Random isotopes in a harmonic two-sublattice bcc lattice: the zero-point energy

Atoms of mass 1 (A) and 2 (B) on the infinite two-sublattice bcc lattice (A sites at the corners of cubes and B sites at their centres) have one displacement x each. An A site (1/2 of all) has 8 neighbours, and a B site has 8 neighbours. A bond costs ½K(x_i − x_j)², with K = 1. Independently, with probability 1/4, each atom has its mass multiplied by 1/9.
Bound the quantum ground-state energy per atom, e, with ħ = 1.

Bounds and ranges, including those in percent, are rounded outwards (lower ends down, upper ends up). Gaps and other percentages come from the printed bounds.

Let ξ = 1 or 9 be the factor on an atom's inverse mass, so that ξ_k = ⟨ξᵏ⟩ = 3, 21, 183, 1641, 14763. With D the force-constant matrix in mass-weighted coordinates, e = ½ tr √D per atom. This is 1.18484 to 1.18488 if every ξ = 1, and 3.55453 to 3.55464 if every ξ = 9. It is jointly concave in the ξ's and, as a trace norm, jointly convex in their square roots. By Jensen's inequality, the uniform crystal with ξ = 3 gives e ≤ 2.0523, and that with ξ = 9/4 = ⟨√ξ⟩² gives e ≥ 1.7772. The latter is also the energy of two pure domains, up to rounding.

At most μ₀ = 1 mode per atom can have ω > 0. The moments μ_k = tr Dᵏ per atom are sums over closed walks on the atoms. Staying has the weight 8/m on A and 8/m on B, and stepping along a bond −K/m. Using one atom j times brings a factor ξ_j:
μ₁ = 6ξ₁ = 18
μ₂ = 40ξ₂ + 4ξ₁² = 876
μ₃ = 288ξ₃ + 72ξ₁ξ₂ = 57240
μ₄ = 2176ξ₄ + 640ξ₁ξ₃ + 258ξ₂² + 28ξ₁²ξ₂ + 24ξ₁⁴ = 4043190
μ₅ = 16896ξ₅ + 5760ξ₁ξ₄ + 3900ξ₂ξ₃ + 420ξ₁²ξ₃ + 420ξ₁ξ₂² + 720ξ₁³ξ₂ = 294435468

Now 2e sums ω over the modes, and μ_k sums ω²ᵏ. By Hölder's inequality, e ≤ ½√(μ₀μ₁) ≤ 2.1214 and e ≥ ½√(μ₁³/μ₂) ≥ 1.2901. Polynomials that are nonnegative for ω ≥ 0 and have no odd power beyond ω, summed over the modes, do better:
(ω − 3)²(ω − 8)²(ω² + 22ω + 145) = ω⁶ − 170ω⁴ + 13465ω² − 63888ω + 83520 ≥ 0, so 127776e ≤ 83520μ₀ + 13465μ₁ − 170μ₂ + μ₃, or e ≤ 1.8330.
ω(ω − 4)²(ω − 9)²(205ω³ + 5330ω² + 48109ω + 158184) = 205ω⁸ − 41066ω⁶ + 2758285ω⁴ − 85710960ω² + 205006464ω ≥ 0, so 410012928e ≥ 85710960μ₁ − 2758285μ₂ + 41066μ₃ − 205μ₄, or e ≥ 1.5811.

Such polynomials with n double roots need the moments up to μ_2n, and the best roots are Gauss nodes. The moments are exact, from an expansion in the fluctuations of ξ with the listed number of terms.
n | μ_2n/μ_(2n−1) | terms | e ≥ | e ≤ | gap/upper bound | seconds from n − 1 to n
2 | 70.6 | 468 | 1.602 | 1.828 | 12% | 0.005
3 | 73.9 | 5020 | 1.736 | 1.794 | 3.2% | 0.01
4 | 74.8 | 50352 | 1.752 | 1.789 | 2.1% | 0.1
5 | 75.2 | 485240 | 1.7703 | 1.7835 | 0.74% | 1
The moments haven't caught up with the lower bound from uniform crystals, and 1.7772 ≤ e ≤ 1.7835.

The random mixture lies at most 0.36% above two pure domains. At other probabilities, with n = 4 or the domains for the lower bound:
probability | μ₁ | μ₂ | e ≥ | e ≤ | excess over domains
0.1 | 10.8 | 372.96 | 1.4218 (domains) | 1.4274 | at most 0.40%
0.5 | 30 | 1740 | 2.3696 (domains) | 2.3820 | at most 0.52%
0.75 | 42 | 2636 | 2.9621 (domains) | 2.9709 | at most 0.30%
0.9 | 49.2 | 3188.96 | 3.3175 (domains) | 3.3228 | at most 0.16%